Grand potential of free fermions on the square-kagome lattice with two types of bond at T = 1

The infinite square-kagome lattice has sites A to F in each cell (r₁,r₂). With a bare letter meaning cell 0, the bonds of type 1 are the translates of A–C, A–F(0,−1), B–C(1,0), B–F(0,−1), C–D, C–E(−1,0), D–F and E–F; those of type 2 are the translates of A–B, A–D, B–E and D–E. Spinless fermions hop with the one-particle matrix h, whose elements are −1 on type 1 and −2 on type 2, at zero chemical potential. With Boltzmann's constant 1, bound W = −T ln 2 − Ω, where Ω is the grand potential per site.

Bounds are rounded outwards (lower ones down, upper ones up), and the gaps between them come from the printed numbers.

Over h's eigenvalues ε, Ω = ⟨ε⟩/2 − T⟨ln 2cosh(ε/2T)⟩. So W is the mean of g(x) = ln cosh((1/2)√x) over the spectrum of x = h². As a sum of T ln(1 + x/ν²) over Matsubara frequencies ν, g has derivatives of alternating sign. The absolute entries of h map the site weights (4, 4, 3, 4, 4, 3) to (22, 22, 16, 22, 22, 16), at most 11/2 times as much, so x ≤ 121/4.

Summing the squares in a row of hᵏ gives the diagonal of h²ᵏ.
At A, B, D and E, h²: 2×2² + 2×1² = 10; h⁴: 10² + 8² + 4×2² + 6×1² = 186; h⁶: 2×40² + 2×13² + 2×9² + 2×8² + 4×4² + 8×2² + 4×1² = 3928.
At C and F, h²: 4×1² = 4; h⁴: 4² + 8×2² + 4×1² = 52; h⁶: 4×13² + 4×9² + 8² + 6×4² + 8×1² = 1168; h⁸: 4×56² + 5×52² + 4×24² + 2×18² + 8×6² + 4×4² + 10×2² + 4×1² = 29412.

For k = 0, 1, …, the moments mₖ = ⟨xᵏ⟩ begin 1, 8, 424/3, 3008, 205640/3, 4895264/3, 120534688/3, 3048236992/3. The means of (121/4 − x)xᵏ begin 89/4, 302/3, 3802/3, 67336/3, 441782, 27547048/3.

A Gauss, Radau or Lobatto rule replaces the spectrum by a few weighted nodes with the same moments up to order K, fixing none, one or both ends of x's range as nodes. The others are the roots of a polynomial that is orthogonal under the weight which vanishes at those ends. The rule integrates a Hermite interpolant of g, whose remainder has one sign, so rules with a node at 0 give lower bounds and the others upper bounds.
K = 1: Lobatto gives (89/121) g(0) + (32/121) g(121/4), so W ≥ 0.545.
   Gauss gives g(8), so W ≤ 0.779.
K = 2: Radau gives (29/53) g(0) + (24/53) g(53/3), so W ≥ 0.644.
   Radau gives 0.8649 g(1208/267) + 0.1351 g(121/4) ≈ 0.4177 + 0.2784, so W ≤ 0.697.
K = 3: Lobatto gives 0.4712 g(0) + 0.45277 g(1901/151) + 0.07603 g(121/4) ≈ 0 + 0.50226 + 0.15669, so W ≥ 0.658.
   Gauss, from the roots of 87x² − 2112x + 4600, gives 0.7129 g(2.419) + 0.2871 g(21.86) ≈ 0.197 + 0.475, so W ≤ 0.672.
K = 4: Radau, from the roots of 575x² − 17331x + 89981, gives 0.3623 g(0) + 0.41467 g(6.6663) + 0.223037 g(23.4746) ≈ 0 + 0.27813 + 0.38746, so W ≥ 0.6655.
   Radau, from the roots of 325159x² − 6692948x + 11760536, gives 0.664342 g(1.94000) + 0.29660 g(18.644) + 0.03906 g(121/4) ≈ 0.1496 + 0.4387 + 0.0805, so W ≤ 0.6688.
K = 5: Lobatto, from the roots of x² − 24.53001x + 85.85129, gives 0.2727 g(0) + 0.438943 g(4.22890) + 0.2592676 g(20.30111) + 0.029102 g(121/4) ≈ 0 + 0.199909 + 0.407225 + 0.059977, so W ≥ 0.66711.
   Gauss, from the roots of 97799x³ − 4135836x² + 44146325x − 62818504, gives 0.628009 g(1.67556) + 0.242264 g(14.9200) + 0.129727 g(25.6936) ≈ 0.123261 + 0.305003 + 0.239679, so W ≤ 0.66795.

Gaps are relative to the last row's midpoint, W ≈ 0.668, and K = 9 is skipped.
K | W ≥ | W ≤ | gap/W
6 | 0.66751 | 0.66775 | 0.036%
7 | 0.667560 | 0.667618 | 0.0087%
8 | 0.667571 | 0.667587 | 0.0024%
10 | 0.66757906 | 0.66758002 | 0.00014%
11 | 0.66757948 | 0.66757978 | 4.5×10⁻⁵%
These rules and 20 exact moments took 0.2 s. The high-temperature series begins 1 − 53/72 + 47/45 − 87397/48384 ≈ −0.4980, with growing terms from the second on. Over a range of T, K = 8 gives:
T | W ≥ | W ≤
4 | 0.239419 | 0.239420
2 | 0.431022 | 0.431023
1 | 0.667571 | 0.667587
1/2 | 0.8731 | 0.8743
1/4 | 1.0078 | 1.0172

Now reverse the hopping's sign on the B–E and D–E bonds.
At A and E, h²: 2×2² + 2×1² = 10; h⁴: 10² + 8² + 4×2² + 6×1² = 186; h⁶: 2×40² + 2×13² + 8² + 2×7² + 8×2² + 4×1² = 3736.
At B and D, h²: 2×2² + 2×1² = 10; h⁴: 10² + 8² + 4×2² + 6×1² = 186; h⁶: 2×40² + 2×13² + 2×9² + 8×2² + 4×1² = 3736.
At C and F, h²: 4×1² = 4; h⁴: 4² + 8×2² + 4×1² = 52; h⁶: 4×13² + 2×9² + 2×7² + 2×4² + 8×1² = 976.
The moments become 1, 8, 424/3, 2816, 57112, 3484864/3, …, first differing at m₃. With the same K for both models, it takes K = 4 to prove that this raises Ω, by W ≤ 0.6627 against the old bound, W ≥ 0.6655.